3-state Potts model on the simple cubic lattice, with J₁, J₂, J₃, J₄ and J₅

The infinite simple cubic lattice consists of the integer points (x, y, z), with metric R² = x² + y² + z². Each site has one of 3 colours s, and H = Σ J δ(sᵢ, sⱼ), counting each pair once, with couplings labelled by symmetry class.

class | R² | example | pairs per site
1 | 1 | (0,0,0) to (1,0,0) | 3
2 | 2 | (0,0,0) to (1,1,0) | 6
3 | 3 | (0,0,0) to (1,1,1) | 4
4 | 4 | (0,0,0) to (2,0,0) | 3
5 | 5 | (0,0,0) to (2,1,0) | 12

Bound the ground-state energy per site, E₀, for (J₁, J₂, J₃, J₄, J₅) = (−8, 5, 4, 1, −3), (10, 7, 2, −3, 1) and (−10, 7, 5, 5, 1).

With spatial averages P = ⟨δ(sᵢ, sⱼ)⟩, the energy per site is E = 3J₁P₁ + 6J₂P₂ + 4J₃P₃ + 3J₄P₄ + 12J₅P₅. An inequality that holds in every state of a small cluster can be averaged over all the cluster's symmetry images. That makes it a linear constraint on these moments in any configuration, periodic or not. Below, a, b, c, … are the values on a cluster's sites, in order, and brackets give the classes of their pairs. Each step adds a constraint that the last optimum violates, and minimizes E again. The steps were picked from a wider search, with the final certificate known.

For (−8, 5, 4, 1, −3), E = −24P₁ + 30P₂ + 16P₃ + 3P₄ − 36P₅. Term by term, E ≥ −60 at the moments (P₁, P₂, P₃, P₄, P₅) = (1, 0, 0, 0, 1).
On the triangle a (0,0,0), b (2,1,0), c (1,2,0) [bc in class 2; ab, ac in 5], weights −1, 1, 1 give ⟨Σ N²⟩ = 3 + 2P₂ − 4P₅ ≥ 1, or L₁ = 1 + P₂ − 2P₅ ≥ 0. Here N is the total weight of the sites of one colour, and 3 integers with a given sum have the least Σ N² when as equal as possible. It was −1 at the last optimum; now linear programming gives E ≥ −42 at (1, 0, 0, 0, 1/2).
On the right triangle a (0,0,0), b (1,0,0), c (0,1,0) [ab, ac in 1; bc in 2], weights −1, 1, 1 give ⟨Σ N²⟩ = 3 − 4P₁ + 2P₂ ≥ 1, or L₂ = 1 − 2P₁ + P₂ ≥ 0. It was −1; now E ≥ −30 at (1, 1, 0, 0, 1).
On (0,0,0), (2,0,0), (1,2,0) [ab in 4; ac, bc in 5], weights 1, 1, −1 give ⟨Σ N²⟩ = 3 + 2P₄ − 4P₅ ≥ 1, or L₃ = 1 + P₄ − 2P₅ ≥ 0. It was −1, but (1/2, 0, 0, 0, 1/2) still reaches −30.
On the tetrahedron a (0,0,0), b (1,0,0), c (0,1,0), d (0,0,1) [ab, ac, ad in 1; bc, bd, cd in 2], weights −1, 1, 1, 1 give ⟨Σ N²⟩ = 4 − 6P₁ + 6P₂ ≥ 1+1, or L₄ = 1 − 3P₁ + 3P₂ ≥ 0. It was −1/2; now E ≥ −29 at (2/3, 1/3, 0, 1/3, 2/3).
On the tetrahedron a (0,−1,0), b (2,0,0), c (0,1,0), d (1,0,1) [bd in 2; ad, cd in 3; ac in 4; ab, bc in 5], weights 1, −1, 1, 1 give ⟨Σ N²⟩ = 4 − 2P₂ + 4P₃ + 2P₄ − 4P₅ ≥ 1+1, or L₅ = 1 − P₂ + 2P₃ + P₄ − 2P₅ ≥ 0. It was −1/3; now E ≥ −28 at (2/3, 1/3, 0, 2/3, 2/3).
On a (0,0,0), b (2,0,0), c (0,1,0), d (1,2,0), e (1,1,1) [ac in 1; cd, ce, de in 2; ae, be in 3; ab in 4; ad, bc, bd in 5], weights 1, 1, −1, −1, 1 give ⟨Σ N²⟩ = 5 − 2P₁ − 2P₂ + 4P₃ + 2P₄ − 6P₅ ≥ 1, or L₆ = 2 − P₁ − P₂ + 2P₃ + P₄ − 3P₅ ≥ 0. It was −1/3; now E ≥ −27 at (2/3, 1/3, 0, 1, 2/3).
The certificate is E + 27 = (27/2)L₁ + (3/2)L₂ + 6L₄ + 3L₆ + 10P₃, in which no term is negative. From above, a search of periodic cells suggests colour 1 where z ≡ 0 mod 2; otherwise colour 2 (2-site cell). Per cell 4 of 6, 4 of 12, 0 of 8, 6 of 6 and 16 of 24 pairs are alike, which matches the optimum, so E₀ = −27.
Relative to the ordering energy (a uniformly random configuration’s energy minus this one’s), −11/3 + 27 = 70/3, the gap went 141%, 64%, 13%, 13%, 8.6%, 4.3%, 0, and dropping one constraint reopens it to 49% (L₁), 13% (L₄) or 4.3% (L₆). Dropping just L₂ costs nothing. As P₁ = 2/3 − L₂ + (1/3)L₄, any configuration within ε of E₀ has 2/3 − (2/3)ε ≤ P₁ ≤ 2/3 + (1/18)ε.

For (10, 7, 2, −3, 1), E = 30P₁ + 42P₂ + 8P₃ − 9P₄ + 12P₅. With L₁ to L₆, E ≥ −9 at (0, 0, 0, 1, 0).
On the square a (0,0,0), b (1,0,0), c (0,1,0), d (1,1,0) [ab, ac, bd, cd in 1; ad, bc in 2], unit weights give ⟨Σ N²⟩ = 4 + 8P₁ + 4P₂ ≥ 4+1+1, or L₇ = −1 + 4P₁ + 2P₂ ≥ 0. It was −1; now E ≥ −3/2 at (1/4, 0, 0, 1, 0).
On the tetrahedron a (1,0,0), b (2,0,0), c (0,1,0), d (0,0,1) [ab in 1; ac, ad, cd in 2; bc, bd in 5], unit weights give ⟨Σ N²⟩ = 4 + 2P₁ + 6P₂ + 4P₅ ≥ 4+1+1, or L₈ = −1 + P₁ + 3P₂ + 2P₅ ≥ 0. It was −3/4; now E ≥ 3 at (1/4, 0, 0, 1, 3/8).
On (0,0,0), (2,0,0), (0,1,0) [ac in 1; ab in 4; bc in 5], weights 1, −1, 1 give ⟨Σ N²⟩ = 3 + 2P₁ − 2P₄ − 2P₅ ≥ 1, or L₉ = 1 + P₁ − P₄ − P₅ ≥ 0. It was −1/8; now E ≥ 33/8 at (1/4, 0, 0, 7/8, 3/8).
On the rectangle a (0,0,0), b (1,1,0), c (0,0,1), d (1,1,1) [ac, bd in 1; ab, cd in 2; ad, bc in 3], unit weights give ⟨Σ N²⟩ = 4 + 4P₁ + 4P₂ + 4P₃ ≥ 4+1+1, or L₁₀ = −1 + 2P₁ + 2P₂ + 2P₃ ≥ 0. It was −1/2; now E ≥ 49/8 at (1/4, 0, 1/4, 7/8, 3/8).
On the regular tetrahedron a (0,0,0), b (1,1,0), c (1,0,1), d (0,1,1) [all pairs in class 2], unit weights give ⟨Σ N²⟩ = 4 + 12P₂ ≥ 4+1+1, or L₁₁ = −1 + 6P₂ ≥ 0. It was −1; now E ≥ 19/3 at (1/6, 1/6, 1/6, 1, 1/6).
On a (0,0,0), b (1,0,0), c (2,1,0), d (2,0,1), e (0,1,1) [ab in 1; ae, bc, bd, cd in 2; be in 3; ac, ad, ce, de in 5], unit weights give ⟨Σ N²⟩ = 5 + 2P₁ + 8P₂ + 2P₃ + 8P₅ ≥ 4+4+1, or L₁₂ = −2 + P₁ + 4P₂ + P₃ + 4P₅ ≥ 0. It was −1/3; now E ≥ 97/12 at (1/6, 1/6, 1/6, 11/12, 1/4).
On a (0,0,0), b (1,0,0), c (0,1,0), d (0,0,1), e (1,1,1) [ab, ac, ad in 1; bc, bd, be, cd, ce, de in 2; ae in 3], unit weights give ⟨Σ N²⟩ = 5 + 6P₁ + 12P₂ + 2P₃ ≥ 4+4+1, or L₁₃ = −2 + 3P₁ + 6P₂ + P₃ ≥ 0. It was −1/3; now E ≥ 9 at (1/6, 1/6, 1/2, 1, 1/6).
On a (−1,0,0), b (0,0,0), c (0,1,0), d (1,1,0), e (0,0,1), f (1,0,1), g (−1,1,1), k (0,1,1) [ab, bc, be, cd, ck, ef, ek, gk in 1; ac, ae, ag, bd, bf, bk, ce, cg, df, dk, eg, fk in 2; ak, bg, cf, de in 3; ad, af, dg, fg in 5], unit weights give ⟨Σ N²⟩ = 8 + 16P₁ + 24P₂ + 8P₃ + 8P₅ ≥ 9+9+4, or L₁₄ = −7 + 8P₁ + 12P₂ + 4P₃ + 4P₅ ≥ 0. It was −1; now E ≥ 11 at (1/6, 1/6, 3/4, 1, 1/6).
The certificate is E − 11 = 3L₇ + 2L₈ + L₁₁ + 2L₁₄ + 9(1 − P₄). Take colour 1 at (0,0,0), (1,1,1); colour 2 at (0,1,0), (0,0,1), (1,0,1); otherwise colour 3, with periods (2,0,0), (0,2,0), (0,0,2) (8-site cell). Per cell 4 of 24, 8 of 48, 24 of 32, 24 of 24 and 16 of 96 pairs are alike, which matches the optimum, so E₀ = 11.
Relative to the ordering energy, 83/3 − 11 = 50/3, the gap went 120%, 75%, 48%, 41%, 29%, 28%, 18%, 12%, 0, and dropping one constraint reopens it to 2.0% (L₈) or 12% (L₁₄). Dropping just L₇ or L₁₁ costs nothing. For general couplings the multipliers are (3J₁ − 6J₃ − 6J₅)/4 on L₇, 6J₅ − 2J₃ on L₈, (4J₂ − J₁ − 2J₃ − 10J₅)/4 on L₁₁, J₃ on L₁₄ and −3J₄ on (1 − P₄). Varying J₃ alone, the proof holds for 0 ≤ J₃ ≤ 3. Below 0 the structure is beaten by colour 1 at (0,0,0); colour 2 at (1,0,0); otherwise colour 3, with periods (1,1,1), (1,−1,1), (−1,1,1) (4-site cell), with moments (1/6, 1/6, 1, 1, 1/6).

For (−10, 7, 5, 5, 1), E = −30P₁ + 42P₂ + 20P₃ + 15P₄ + 12P₅. With L₁ to L₁₄, E ≥ −6 at (2/3, 1/3, 0, 0, 0).
On the centred octahedron a (0,0,−1), b (0,−1,0), c (−1,0,0), d (0,0,0), e (1,0,0), f (0,1,0), g (0,0,1) [ad, bd, cd, de, df, dg in 1; ab, ac, ae, af, bc, be, bg, cf, cg, ef, eg, fg in 2; ag, bf, ce in 4], weights 1, 1, 1, −1, 1, 1, 1 give ⟨Σ N²⟩ = 7 − 12P₁ + 24P₂ + 6P₄ ≥ 4+4+1, or L₁₅ = −1 − 6P₁ + 12P₂ + 3P₄ ≥ 0. It was −1; now E ≥ −3 at (13/18, 4/9, 0, 0, 0).
On the sites of L₁₅, weights 1, 1, 1, −2, 1, 1, 1 give ⟨Σ N²⟩ = 10 − 24P₁ + 24P₂ + 6P₄ ≥ 4+1+1, or L₁₆ = 2 − 12P₁ + 12P₂ + 3P₄ ≥ 0. It was −4/3; now E ≥ −3/5 at (8/15, 11/30, 0, 0, 0).
On a (0,0,−1), b (1,0,−1), c (0,−1,0), d (1,−1,0), e (−1,0,0), f (0,0,0), g (0,1,0), k (1,1,0), l (0,0,1), m (1,0,1), with [ab] for δ(a, b), add these lines, whose means follow the arrows:
  3([ab] + [cd] + [gk] + [lm]) − 5([af] + [cf] + [fg] + [fl]) − 6[ef] → −14P₁
  5([ae] + [ce] + [eg] + [el]) + 4([ac] + [ag] + [cl] + [gl]) + 2([bd] + [bk] + [dm] + [km]) − 4([bf] + [df] + [fk] + [fm]) → 28P₂
  5([ad] + [ak] + [bc] + [bg] + [cm] + [dl] + [gm] + [kl]) → 40P₃
  5([al] + [cg]) + 4([bm] + [dk]) → 18P₄
  4([be] + [de] + [ek] + [em]) + 3([am] + [bl] + [ck] + [dg]) → 28P₅
Over 3¹⁰ states the least sum is 18, so L₁₇ = −9 − 7P₁ + 14P₂ + 20P₃ + 9P₄ + 14P₅ ≥ 0. It was −38/5; now E ≥ 39/7 at (1/2, 1/6, 0, 2/3, 25/84).
On a cluster of 11 sites, optimized weights (not listed), checked on all 3¹¹ states, give L₁₈ = −18 − 65P₁ + 88P₂ + 80P₃ + 33P₄ + 40P₅ ≥ 0. It was −27/14; now E ≥ 249/44 at (1/2, 71/264, 0, 17/66, 11/24).
On a (0,0,−1), b (1,0,−1), c (0,−1,0), d (1,−1,0), e (0,0,0), f (1,0,0), g (2,0,0), k (0,1,0), l (1,1,0), m (0,0,1), o (1,0,1), add:
  [ab] + [cd] + [kl] + [mo] − ([ae] + [ce] + [ek] + [em]) − 3[ef] − 5([bf] + [df] + [fl] + [fo]) − 6[fg] → −29P₁
  4([bg] + [dg] + [gl] + [go]) + 3([bd] + [bl] + [do] + [lo]) + [ac] + [ak] + [be] + [cm] + [de] + [el] + [eo] + [km] − ([af] + [cf] + [fk] + [fm]) → 32P₂
  4([ad] + [al] + [bc] + [bk] + [co] + [dm] + [ko] + [lm]) → 32P₃
  4([bo] + [dl]) + 3([am] + [ck]) → 14P₄
  2([ag] + [cg] + [gk] + [gm]) + [ao] + [bm] + [cl] + [dk] → 12P₅
Over 3¹¹ states the least sum is 4, so L₁₉ = −4 − 29P₁ + 32P₂ + 32P₃ + 14P₄ + 12P₅ ≥ 0. It was −26/33; now E ≥ 1993/348 at (1/2, 467/2088, 13/348, 229/522, 697/2088).
The certificate is E − 1993/348 = (117/116)L₁₅ + (373/348)L₁₆ + (17/29)L₁₇ + (2/29)L₁₈ + (5/58)L₁₉. Take colour 1 at (0,0,−1), (0,1,−1), (0,0,0), (0,3,0), (0,0,1), (0,3,1), (0,0,2), (0,1,2); colour 2 at (1,0,0), (0,1,0), (0,2,0), (1,3,0), (1,0,1), (0,1,1), (0,2,1), (1,3,1); otherwise colour 3, with periods (2,2,0), (2,−2,0), (2,0,3) (24-site cell). Per cell 36 of 72, 36 of 144, 8 of 96, 24 of 72 and 100 of 288 pairs are alike, and the moments are (1/2, 1/4, 1/12, 1/3, 25/72), so 1993/348 ≤ E₀ ≤ 19/3. The gap, (17/29)·(19/36) + (2/29)·(55/18) + (5/58)·1 = 211/348, comes from L₁₇ = 19/36, L₁₈ = 55/18 and L₁₉ = 1. The search did not close it.
Relative to the ordering energy, 59/3 − 19/3 = 40/3, the gap went 93%, 70%, 52%, 5.7%, 5.1%, 4.5%, and dropping one constraint widens it to 10% (L₁₅), 14% (L₁₆), 15% (L₁₇), 5.3% (L₁₈) or 5.1% (L₁₉). The simpler choice of colour 1 where 5y − z ≡ 0, 1, 3, 10 mod 12; colour 2 for 2, 4, 5, 7; otherwise colour 3 (12-site cell) has moments (1/2, 1/6, 0, 2/3, 3/8), so the certificate's nonzero terms are L₁₇ = 13/12, L₁₈ = 7/6 and L₁₉ = 2/3, and it lies (17/29)·(13/12) + (2/29)·(7/6) + (5/58)·(2/3) = 269/348 above the lower bound.

The searches whose results were kept took 5 s.